Two electrons in a double well, in one dimension

Two electrons (ħ = m = 1) move in the continuum on the whole line, in the potential v(x) = −4.5 exp(−(x + 1.5)²/0.5625) − 4 exp(−(x − 1.5)²/0.5625). They have the softened Coulomb repulsion w(r) = 1/√(r² + 0.25). E is the lowest singlet, and E′ the lowest triplet.

Bounds, including those on v and orbital energies, are rounded outwards (lower ones down, upper ones up). Tabulated gaps come from the printed numbers.

Cutting the line at ±5 with Neumann conditions can only lower E, and v ≥ −0.001 outside. With one or two electrons out there, their repulsion dropped and the rest bounded as below, the energy is at least −2.836 − 0.001 = −2.837 or −2 × 0.001 = −0.002. So a lower bound for |x| < 5 holds on the whole line, up to −2.837.

Inside the cuts, orbitals 1 to 3 have energies of at least −2.836, −2.449, −0.445. Dropping w gives E ≥ −2 × 2.836 = −5.672.

A preliminary trial state gives E ≤ −4.94. Bazley's inequality w ≥ P[P(w + c)⁻¹P]⁻¹P − c holds for any projection P and shift c > 0. If P keeps the orbital products with energy under the cutoff −4.94 + c, all others stay at or above −4.94, and a finite matrix gives the bound. For the orbitals (1,1) alone, ⟨w⟩ ≈ 1.480 would become 1/0.7423 − 0.02 ≈ 1.327 at c = 0.02. The cutoff −4.92 keeps (1,1) and (1,2), where 1/(w + 0.02) ≈ [[0.742, −0.129], [−0.129, 2.843]]. From unrounded entries and orbital energies, H becomes [[−4.334, 0.061], [0.061, −4.950]], which gives −4.956. The final trial state's main configurations in the first eight orbitals have these uncertified weights.
orbitals | energy | in that matrix's lowest state | in the final trial state
(1,2) | −2.836 − 2.449 = −5.285 | 0.9903 | 0.9866
(1,1) | −2 × 2.836 = −5.672 | 0.0097 | 0.0100
(2,2) | −2 × 2.449 = −4.898 | left out | 0.0022
(1,3) | −2.836 − 0.445 = −3.281 | left out | 0.0005
(2,3) | −2.449 − 0.445 = −2.894 | left out | 0.0004
all others | – | under 0.0005 | 0.0003

Rayleigh–Ritz with walls at ±5 gives upper bounds, and gaps are relative to w's effect, 0.729.
c | cutoff | Neumann states | lower | upper | gap | time
0.02 | −4.92 | 2 | −4.956 | −4.936 | 2.7% | 40 ms
2 | −2.94 | 5 | −4.9434 | −4.9411 | 0.32% | 40 ms
5 | 0.06 | 23 | −4.943164 | −4.943124 | 0.0055% | 40 ms
10 | 5.06 | 68 | −4.943160 | −4.943145 | 0.0021% | 50 ms
So −4.943160 ≤ E ≤ −4.943145. Even without w, the enclosures of the orbital energies would leave a gap of 5.4×10⁻⁶. Removing one electron leaves one electron in [−2.83584, −2.83583], costing 2.107305 to 2.107330.

The same method encloses the other state.
state | bound without w (inside the cuts) | main orbitals and weight | lower | upper | minus E
lowest triplet | −5.285 | (1,2), over 99% | −4.941999 | −4.941984 | [0.001146, 0.001176]

Other repulsions give:
w | E | E′ − E
0.1/√(r² + 0.25) | [−5.52417, −5.52415] | [0.27422, 0.27426]
0.25/√(r² + 0.25) | [−5.30676, −5.30673] | [0.10844, 0.10849]
0.5/√(r² + 0.25) | [−5.11677, −5.11675] | [0.00423, 0.00427]
1.5/√(r² + 0.25) | [−4.77338, −4.77336] | [0.00059, 0.00063]